Sums of squares for the gap of a 5-state chain with a matrix-product ground state

On an infinite chain with the states |0⟩, |1⟩, |2⟩, |3⟩, |4⟩, Ω has amplitudes ⋯A(s₁)A(s₂)⋯, where
A(0) = [[0,1,0], [0,2,0], [0,0,−1]]
A(1) = [[0,2,0], [0,0,0], [0,0,0]]
A(2) = [[0,0,0], [0,0,1], [0,0,0]]
A(3) = [[1,1,0], [1,0,0], [0,0,−1]]
A(4) = [[0,0,1], [0,0,0], [1,2,0]]
In H = Σhᵢ, each h projects 2 adjacent sites on the kernel of their density matrix in Ω. Bound the bulk gap Δ.

All bounds are rounded outwards (lower ones down, upper ones up). The percentage width comes from the printed bounds, as does the factor after “at least”, which is rounded down.

The entries of A(s₁)A(s₂) give the 2-site states that occur in Ω:
(1,1): |03⟩ + 2|13⟩ + 2|33⟩ + |44⟩
(1,2): 2|00⟩ + 4|10⟩ + 3|30⟩ + 2|31⟩ + |33⟩ + 2|44⟩
(1,3): |02⟩ + 2|12⟩ + |32⟩ + |34⟩ − |40⟩ − |43⟩
(2,1): 2|03⟩ + |24⟩ + |33⟩
(2,2): 4|00⟩ + 2|24⟩ + |30⟩ + 2|31⟩ + |33⟩
(2,3): 2|02⟩ − |20⟩ − |23⟩ + |34⟩
(3,1): −|04⟩ − |34⟩ + 3|43⟩
(3,2): −2|04⟩ − 2|34⟩ + 5|40⟩ + 2|41⟩ + |43⟩
(3,3): |00⟩ + |03⟩ + |30⟩ + |33⟩ + 2|42⟩ + |44⟩
They span 9 of 25 dimensions. Products of length 2 span all 3×3 matrices and 3 sites have exactly 9 zero-energy states. So on any longer stretch those differ only by their end indices, and Ω is the infinite chain's only one. The range of h, split into the parts P that it does not mix, is the orthogonal complement, spanned by these vectors:
P₁: |01⟩; |11⟩; |14⟩; |21⟩; |22⟩
P₂: |13⟩ + |24⟩ + |30⟩ − |31⟩ − |33⟩; |10⟩ + |13⟩ + |24⟩ − |30⟩ − |33⟩ + |42⟩; |24⟩ − |30⟩ − |33⟩ + 2|44⟩; 2|00⟩ + 2|03⟩ + |13⟩ − 2|24⟩ − |31⟩ − 2|33⟩ − |42⟩; 2|00⟩ + |10⟩ − |13⟩ − |24⟩ − |30⟩ − 3|31⟩ + |33⟩ − |42⟩
P₃: |20⟩ − |23⟩; |02⟩ + |04⟩ + |20⟩ − |34⟩; |04⟩ − |23⟩ + |32⟩ − |34⟩; |04⟩ + |12⟩ − |23⟩ − |32⟩ − |34⟩; 2|04⟩ + |23⟩ + |32⟩ + |34⟩ + |40⟩ + |43⟩; |12⟩ + 2|40⟩ − 5|41⟩

The transfer map E(X) = ΣA(s)XA(s)ᵀ is [[1,1,1,6,1], [1,0,1,2,0], [1,1,0,2,0], [1,0,0,4,1], [1,2,2,4,2]] on X₁₁,X₁₂,X₂₁,X₂₂,X₃₃ and [[−1,−2,1,2], [−1,−2,0,0], [1,2,−1,−2], [0,0,−1,−2]] on X₁₃,X₂₃,X₃₁,X₃₂. From (x + 4)(x + 2)(x + 1)x²(x − 7)(x³ − x² + x + 2) = 0 its top eigenvalue is λ = 7, with left eigenvector L = [[2,1,0], [1,8,0], [0,0,2]] and right R = [[58,23,0], [23,40,0], [0,0,62]]. The next in modulus is −4, so the correlation length is 1.79.

One site has density matrix [[1644,320,0,767,0], [320,320,0,298,0], [0,0,496,0,62], [767,298,0,1038,0], [0,0,62,0,744]]/4242. A single mode Σₓe^(ikx)(Oₓ − ⟨O⟩)Ω is orthogonal to Ω, so Δ is at most its energy f/S, where f and S are the Fourier sums over all x of ⟨O₀†HOₓ⟩ and of the connected Cₓ = ⟨O₀†Oₓ⟩. Cₓ and S come from unrounded values. The 9 best distinct bounds from the |s⟩⟨t|, with k the best multiple of π/2 or π/3 for each O:
O | ⟨O⟩ | C₀, C₁, C₂ | f | k | S | Δ ≤
|0⟩⟨2| | 0 | 248/2121, −0.0355, 0.0101 | 0.116 − 0.0336 cos k | π | 0.226 | 0.662
|0⟩⟨4| | 0 | 124/707, −0.0347, 0.0167 | 0.1972 − 0.009048 cos k | π | 228/707 | 0.640
|2⟩⟨0| | 0 | 274/707, −0.0355, 0.0101 | 0.4408 + 0.03944 cos k | π | 0.4964 | 0.809
|3⟩⟨0| | 0.181 | 0.355, −0.00605, 0.00808 | 0.3371 − 0.02071 cos k | 0 | 0.3565 | 0.888
|3⟩⟨2| | 0 | 248/2121, −31/14847, 0.00597 | 0.1091 + 0.01891 cos k | π | 0.1484 | 0.608
|3⟩⟨4| | 0 | 124/707, −0.0342, 0.0201 | 0.2083 − 0.01103 cos k | π | 0.3342 | 0.657
|4⟩⟨0| | 0 | 274/707, −0.0347, 0.0167 | 0.4037 + 0.08726 cos k | π | 54/101 | 0.592
|4⟩⟨1| | 0 | 160/2121, 0, 0 | 0.07632 + 0.01572 cos k | π | 0.07914 | 0.766
|4⟩⟨3| | 0 | 173/707, −0.0342, 0.0201 | 0.274 + 0.0521 cos k | π | 0.404 | 0.550
Optimizing a plane wave of one tensor B that replaces the A's on 1, 2, 3 sites (36, 180, 900 parameters, 5 s) gives Δ ≤ 0.101, 0.0946, 0.0940 at k = π.

Lower bounds. Let εₘ be the least nonzero level of m consecutive terms with open ends. Terms more than 1 apart commute, so their products are ≥ 0, and ‖h‖ ≤ 1. Squaring the block and adding its translates, as Knabe did, then gives Δ ≥ (mεₘ − 1)/(m − 1), which no length below makes positive. More flexibly, a semidefinite program makes Σᵢⱼhᵢhⱼ/(m − |i − j|) − γΣhᵢ/m + Y⊗1 − 1⊗Y ≥ 0 on the block, where Y acts on the excited states of m − 1 terms, within each class of strings that they connect. Over all translates Y cancels and only distant products are missing, so H² ≥ γH and Δ ≥ γ.
m | largest matrix | εₘ ≥ | unknowns in Y | γ | seconds
2 | 59 | 0.3147 | 41 | fails (≈ −0.15) | 0.08
3 | 308 | 0.2351 | 2978 | 0.0767 | 12

What mattered at m = 3. Each version of that inequality is limited by a worst block state (uncertified), whose products at distance 0, 1, … add up to about the best γ, in units of its energy. With Y = 0 it has 22, 51, 27% of its energy on successive terms, whereas Y forces equal shares.
version | % of its energy in the leading parts of h | products by distance | γ
Y = 0 | P₃: 59, P₁: 22, P₂: 19 | 1.000, −1.151, 0.019 | none
no products beyond distance 1 | P₃: 54, P₂: 24, P₁: 22 | 1.000, −1.016 | none
full | P₃: 55, P₁: 23, P₂: 22 | 1.0000, −0.9668, 0.0436 | 0.0767
The best trial state puts 22, 22, 56% of its energy in P₁, P₂, P₃.

So 0.0767 ≤ Δ ≤ 0.0940, a width of 18% of the upper bound. The level ε₃ exceeds Δ by a factor of at least 2.5. A ring of 6 sites has gap 0.0952 (uncertified), but these bounds are for the infinite chain.